The monomer–dimer gas on a two-dimensional net with coordination 3, 4 and 7

The infinite net has sites A, B and C in each cell (r₁,r₂). The bonds are A–A(0,1), A–B, A–B(0,−1), A–B(0,1), A–C, A–C(0,−1), B–C(−1,0) and their translates, where a bare letter means cell 0. Dimers cover bonds, no two sharing a site, with activity z = 1/4. Bound the pressure p = lim (ln Z)/N per site.

Bounds are rounded outwards (lower ones down, upper ones up). Gaps and percentages come from the printed numbers.

By Heilmann–Lieb the matching polynomial's roots are real, with squares x ≤ 4(7 − 1) = 24. So p is the mean of g(x) = ½ ln(1 + (1/4)x), whose derivatives alternate in sign. By Godsil, ⟨xᵏ⟩ counts closed walks of length 2k on the tree of self-avoiding paths.

From A, the paths of 1, 2, … steps number 7, 25, 86, 302, 1040, and the closed walks of 2, 4, … steps 7, 7² + 2×6 + 3×3 + 2×2 = 74, 7³ + 2×7×25 + 2×6² + 3×3² + 2×2² + 86 = 886, then 11278 and 148808.
From B, the paths of 1, 2, … steps number 4, 20, 74, 246, 868, and the closed walks of 2, 4, … steps 4, 4² + 3×6 + 2 = 36, 4³ + 2×4×20 + 3×6² + 2² + 74 = 410, then 5120 and 66994.
From C, the paths of 1, 2, … steps number 3, 15, 62, 212, 726, and the closed walks of 2, 4, … steps 3, 3² + 2×6 + 3 = 24, 3³ + 2×3×15 + 2×6² + 3² + 62 = 260, then 3168 and 40902.
With three rings of 3 bonds per cell, the mean first departs from that on the tree of all non-reversing paths at k = 3: 1574/3 − 6×3/3 = 1556/3.

For k = 0, 1, …, the moments mₖ = ⟨xᵏ⟩ begin 1, 14/3, 134/3, 1556/3, 6522, 85568, 3458156/3, 15813616. The means of (24 − x)xᵏ begin 58/3, 202/3, 1660/3, 5926, 70960, 2702740/3.

A Gauss, Radau or Lobatto rule replaces the spectrum by a few weighted nodes with the same moments up to order K, fixing none, one or both ends of x's range as nodes. The others are the roots of a polynomial that is orthogonal under the weight which vanishes at those ends. The rule integrates a Hermite interpolant of g, whose remainder has one sign, so rules with a node at 0 give lower bounds and the others upper bounds.
K = 1: Lobatto gives (29/36) g(0) + (7/36) g(24), so p ≥ 0.189.
   Gauss gives g(14/3), so p ≤ 0.387.
K = 2: Radau gives (103/201) g(0) + (98/201) g(67/7), so p ≥ 0.297.
   Radau gives 0.9423 g(101/29) + (103/1785) g(24) ≈ 0.2951 + 0.0561, so p ≤ 0.352.
K = 3: Lobatto gives 0.4642 g(0) + 0.51917 g(830/101) + 0.016677 g(24) ≈ 0 + 0.290 + 0.016, so p ≥ 0.306.
   Gauss, from the roots of 103x² − 1396x + 1914, gives 0.7018 g(1.548) + 0.2982 g(12.01) ≈ 0.115 + 0.207, so p ≤ 0.322.
K = 4: Radau, from the roots of 957x² − 16355x + 50177, gives 0.3308 g(0) + 0.45046 g(4.0079) + 0.21872 g(13.082) ≈ 0 + 0.1563 + 0.1588, so p ≥ 0.3151.
   Radau, from the roots of 13869x² − 173951x + 208889, gives 0.66822 g(1.3451) + 0.32765 g(11.20) + 0.0041266 g(24) ≈ 0.0969 + 0.2187 + 0.0040, so p ≤ 0.3196.
K = 5: Lobatto, from the roots of 208889x² − 3372570x + 9330879, gives 0.30765 g(0) + 0.44938 g(3.545) + 0.24190 g(12.60) + 0.0010662 g(24) ≈ 0 + 0.1426 + 0.1721 + 0.0010, so p ≥ 0.3157.
   Gauss, from the roots of 49799x³ − 1052280x² + 5338279x − 3739210, gives 0.54302 g(0.8313) + 0.28784 g(6.587) + 0.16914 g(13.71) ≈ 0.0513 + 0.1401 + 0.1258, so p ≤ 0.3172.

Gaps are relative to the last row's midpoint, p ≈ 0.317, and some odd K are skipped.
K | p ≥ | p ≤ | gap/p
6 | 0.31655 | 0.31700 | 0.14%
7 | 0.31661 | 0.31677 | 0.050%
8 | 0.316698 | 0.316749 | 0.016%
10 | 0.3167143 | 0.3167201 | 0.0018%
12 | 0.31671608 | 0.31671678 | 0.00022%
These rules and 12 exact moments took 1 s. The Mayer series begins 7/12 − 67/96 + 389/288 − 3261/1024 ≈ −1.948, with growing terms. At K = 8, knowing only x ≤ 48 gives p ≤ 0.316758, and having no ceiling p ≤ 0.316768, which multiply the gap by 1.2 and 1.4.

The covered share of the sites is ρ = ⟨zx/(1 + zx)⟩. Its derivatives in x alternate too, and the rules without the top node are Padé approximants. These are the first few.
ρ ≤ 14z/(3 + 14z) ≤ 0.5385
ρ ≥ 98z/(21 + 201z) ≥ 0.3438
ρ ≤ (1442z + 5742z²)/(309 + 4188z + 5742z²) ≤ 0.4195
ρ ≥ (13398z + 100732z²)/(2871 + 49065z + 150531z²) ≥ 0.3929
ρ ≤ (697186z + 8058854z² + 11217630z³)/(149397 + 3156840z + 16014837z² + 11217630z³) ≤ 0.4035
K = 12 gives 0.4007932 ≤ ρ ≤ 0.4008014. The Bethe approximation, which ignores rings, gives p ≈ 0.31713, and that lies 0.13% of p above the upper bound.